Two-sided bounds on the π ionization energies of 2-cyanonaphthalene

2-Cyanonaphthalene, C₁₁H₇N, has the SMILES N#Cc1ccc2ccccc2c1, whose order numbers its heavy atoms. It is held planar, with these (y, z) in Å: N1 (−0.68, 4.76), C2 (−0.39, 3.64), C3 (−0.02, 2.25), C4 (1.36, 1.89), C5 (1.72, 0.56), C6 (0.74, −0.47), C7 (1.08, −1.85), C8 (0.10, −2.81), C9 (−1.27, −2.45), C10 (−1.64, −1.13), C11 (−0.65, −0.10), C12 (−1.00, 1.27). Hydrogens lie on the outer bisectors, with C–H = 1.09 Å. Ĥ is the Coulomb Hamiltonian of 8 of its 12 valence π electrons (72 electrons in all are frozen) in 8 orbitals: π₃² π₄² π₅² π₆² of Hartree–Fock (RHF) in 6-31G, and the lowest 4 of the 6 virtual π combinations closest to the STO-3G space. Its rounded integrals define a finite-basis problem, not the continuum one. Energies are in eV, with totals counted from E(RHF) = −474.908 Eh. The Fock levels are π₃ −12.21 (19% on N1), π₄ −11.03, π₅ −9.20, π₆ −8.38 (18% each on C10 and C7), π₇ 3.58 (22% on C12), π₈ 4.65 (26% on C4), π₉ 7.09 and π₁₀ 8.27 (20% on C5). Percentages are uncertified weights of orbitals on atoms and, below, of vectors in excitations i → a of the RHF determinant (only the largest are listed).

ψ is the lowest of 1764 ¹A′ states (in Cs). Bound the vertical ionization energies I₁ ≤ I₂ ≤ …, counted within each symmetry, to ²A″ states of C₁₁H₇N⁺ in the same orbitals, with trial spaces of up to n + 1 holes and n particles (1h, 2h1p, …) and sharp floors under higher levels. Bounds are rounded outwards. Widths are taken from the printed bounds; other table entries, intermediate steps and diagnostics use unrounded values.

As exceptions, the intervals for I + ε and comparisons between bounds come from the printed numbers. In the tables, the Ritz value θ₁ is an upper bound, and so is rounded up.

A converged Temple bound fixes ψ's energy at −1.7484. Counted from there, Ritz values θ_j are upper bounds on I_j. Let W be the Gram matrix of their residuals, with W₁₁ = σ₁². Let β_m be level m + 1, rounded down after an untimed diagonalization and proved by a Cholesky factorization, so that I_(m+1) ≥ β_m. If θ_m < β_m, the eigenvalues of the m×m matrix θ_j δ_jk − W_jk/√((β_m − θ_j)(β_m − θ_k)) are lower bounds on I₁ to I_m (Lehmann; Temple for m = 1).

²A″ has 2352 states, beginning with 91% π₆ hole, 90% π₅ hole, 87% π₄ hole and 81% π₃ hole, and β₁ = 9.28, β₂ = 10.85 and β₃ = 11.66. The bare π₆ hole has θ = 8.376 + 1.748, and 24% of its variance is from 2h1p terms; its largest part is 6.6% π₄ π₅ π₆ → π₈ π₉. At 3h2p, θ₁ = 8.557, θ₂ = 9.367, W₁₁ = 2.840, W₂₂ = 2.872 and |W₁₂| = 0.01031. Temple gives I₁ ≥ 8.557 − 2.840/(9.28 − 8.557) ≈ 4.62. For m = 2 the diagonal is 8.557 − 2.840/2.293 = 7.32 and 9.367 − 2.872/1.483 = 7.43, and the coupling 0.01031/√(2.293×1.483) = 0.00559, so I₁ ≥ 7.31 and I₂ ≥ 7.43.
space | size | ms | θ₁ | σ₁ | I₁ ≥ (m = 1) | I₁ ≥ (m = 2) | I₁ ≥ (m = 3) | I₂ without β₁ | I₃ without β₂
1h | 4 | 15 | 10.13 | 5.60 | – | – | – | ≤ 10.95 | ≤ 12.78
2h1p | 68 | 13 | 9.56 | 4.73 | – | −56.60 | – | [−7.70, 10.50] | ≤ 12.08
3h2p | 412 | 25 | 8.56 | 1.69 | 4.62 | 7.31 | 5.93 | [7.64, 9.37] | [8.11, 10.97]
4h3p | 1176 | 250 | 8.51 | 1.12 | 6.87 | 7.96 | 8.10 | [8.64, 9.33] | [8.78, 10.91]
5h4p | 1940 | 1000 | 8.476 | 0.225 | 8.411 | 8.453 | 8.459 | [9.259, 9.283] | [10.768, 10.856]
6h5p | 2284 | 1800 | 8.4745 | 0.113 | 8.4585 | 8.4690 | 8.4704 | [9.2737, 9.2815] | [10.828, 10.855]
At 4h3p, m = 3 is 4.0 times as tight as Temple.

The best bounds, including those from β, compare with Koopmans' theorem (ε is the Fock level, as rounded) as follows, for the distinct tabulated levels enclosed to within 2 eV:
state | largest part | I | width/I | Koopmans' −ε | I + ε
1 ²A″ | 91% π₆ hole | [8.4704, 8.4745] | 0.048% | 8.38 | [0.0904, 0.0945]
2 ²A″ | 90% π₅ hole | [9.28, 9.2815] | 0.016% | 9.20 | [0.0800, 0.0815]
3 ²A″ | 87% π₄ hole | [10.85, 10.855] | 0.046% | 11.03 | [−0.180, −0.175]